12 repelling beads joined by 11 springs into a tree

Classical beads a to l move in three dimensions. Each of the springs ab, bc, bl, cd, ck, de, dj, ef, ei, fg, fh has the energy r²/2, and each of the 66 pairs of beads adds 1/r³, r being their distance. Springs can cross. Enclose the lowest energy E₀.

Bounds are rounded outwards (lower ones down, upper ones up), the best c down, and energies in other dimensions up. Unless stated otherwise, gaps come from the printed bounds.

For any w > 0, 1/r³ ≥ m(w) − wr²/2 with m = (5/2)(w/3)^(3/5), and equality at w = 3/r⁵. Giving each pair a weight w leaves Σ m(w) plus a quadratic form in the positions, with the matrix Ω = L − L(w), where L is the springs' graph Laplacian and L(w) that of the weights. So Ω ⪰ 0 proves E₀ ≥ Σ m(w).

Equal weights. The degrees are 1, 3, 3, 3, 3, 3, 1, 1, 1, 1, 1, 1, and det(λ − L) = λ(λ − 1)²(λ⁴ − 8λ³ + 18λ² − 10λ + 1)(λ⁵ − 12λ⁴ + 50λ³ − 86λ² + 57λ − 12). Its lowest nonzero root, 0.1277, must cover the eigenvalue 12w of L(w), so w = 0.01064 (rounded down) and E₀ ≥ 5.58.

Paths. There are 11, 15, 16, 12, 8, 4 pairs at graph distances D = 1, 2, 3, 4, 5, 6. Try w = c/D⁵. By Cauchy–Schwarz a pair's r² is at most D times the sum of r² along a shortest path, so it loads each spring there by c/D⁴, shared equally among such paths. The loads, divided by c, are
cd de: 1 + 4/16 + 8/81 + 10/256 + 8/625 + 4/1296 = 1.4037
bc ef: 1 + 4/16 + 6/81 + 6/256 + 6/625 + 4/1296 = 1.3602
dj: 1 + 2/16 + 4/81 + 4/256 = 1.19
ck ei: 1 + 2/16 + 4/81 + 2/256 + 2/625 = 1.1854
ab bl fg fh: 1 + 2/16 + 2/81 + 2/256 + 2/625 + 2/1296 = 1.1622
Loads up to 1 keep Ω ⪰ 0, so c ≈ 0.7124. The unrounded c gives m ≈ 1.0551, 0.1319, 0.0391, 0.0165, 0.0084, 0.0049 and E₀ ≥ 14.49. Testing Ω directly allows c = 0.7814, for 15.32.

Free weights. E is convex in the Gram matrix of the beads, so its minimum in 11 dimensions is easy to find, and its unrounded distances give the best w, here rounded down.
pairs | D | r | w | m | r in 3D
ab bl fg fh | 1 | 1.305 | 0.793 | 1.1252 | 1.30
bc ef | 1 | 1.376 | 0.607 | 0.9585 | 1.38
cd de | 1 | 1.393 | 0.571 | 0.9240 | 1.39
ck ei | 1 | 1.312 | 0.77 | 1.1055 | 1.31
dj | 1 | 1.314 | 0.766 | 1.1021 | 1.31
ac cl eg eh | 2 | 2.388 | 0.0385 | 0.1832 | 2.39
al gh | 2 | 2.111 | 0.0715 | 0.2656 | 2.10
bd df | 2 | 2.548 | 0.0279 | 0.1510 | 2.56
bk fi | 2 | 2.211 | 0.0567 | 0.2311 | 2.20
ce | 2 | 2.579 | 0.0263 | 0.1458 | 2.59
cj ej | 2 | 2.248 | 0.0522 | 0.2199 | 2.24
di dk | 2 | 2.288 | 0.0478 | 0.2086 | 2.29
ad dg dh dl | 3 | 3.441 | 0.00621 | 0.0613 | 3.43–3.48
ak gi hi kl | 3 | 3.056 | 0.0112 | 0.0873 | 3.04–3.05
be cf | 3 | 3.664 | 0.00454 | 0.0508 | 3.67
bj fj | 3 | 3.198 | 0.00896 | 0.0764 | 3.21
ci ek | 3 | 3.285 | 0.00784 | 0.0705 | 3.32
ij jk | 3 | 3.025 | 0.0118 | 0.0901 | 3.00
ae cg ch el | 4 | 4.478 | 0.00166 | 0.0278 | 4.29–4.68
aj gj hj jl | 4 | 3.992 | 0.00296 | 0.0393 | 3.65–4.34
bf | 4 | 4.713 | 0.00129 | 0.0239 | 4.88
bi fk | 4 | 4.238 | 0.00219 | 0.0328 | 4.03
ik | 4 | 3.941 | 0.00315 | 0.0408 | 4.30
af bg bh fl | 5 | 5.476 | 0.000609 | 0.0152 | 5.44–5.93
ai gk hk il | 5 | 4.983 | 0.000976 | 0.0202 | 4.40–5.00
ag ah gl hl | 6 | 6.199 | 0.000327 | 0.0105 | 5.80–6.87
Ω has the diagonal 0.073, 0.704, 0.881, 0.916, 0.881, 0.704, 0.073, 0.073, 0.076, 0.076, 0.076, 0.073, and exact elimination finds only the positive pivots 0.07, 0.115, 0.162, 0.266, 0.437, 0.439, 0.0008, 0.0005, 0.0004, 0.0004, 0.0004. So E₀ ≥ 16.362. Weights of 14 digits (0.03 s) give 16.3739, and with the best of 150 descents in 3D,
16.3739 ≤ E₀ ≤ 16.3832.

Relative to the upper bound, the gap is 66% with equal weights, 12% with paths, 6.5% with the best c and 0.057% with free weights. The relaxed optimum spans 6 dimensions (numerically), with Σx² = 54.1, 5.69, 4.31, 3.45, 2.23, 2.23 along its principal axes. The trial has Σx² = 57.6, 8.49, 7.34. Of the gap, from unrounded values, 0.9% is the quadratic form Ω, and the tangents lose 99.1%, led by the rows of aj (38.5%), ai (21.3%) and ik (9.7%). The best energies found in 1D (42.6914) and in 2D (16.4718) obey the same bound.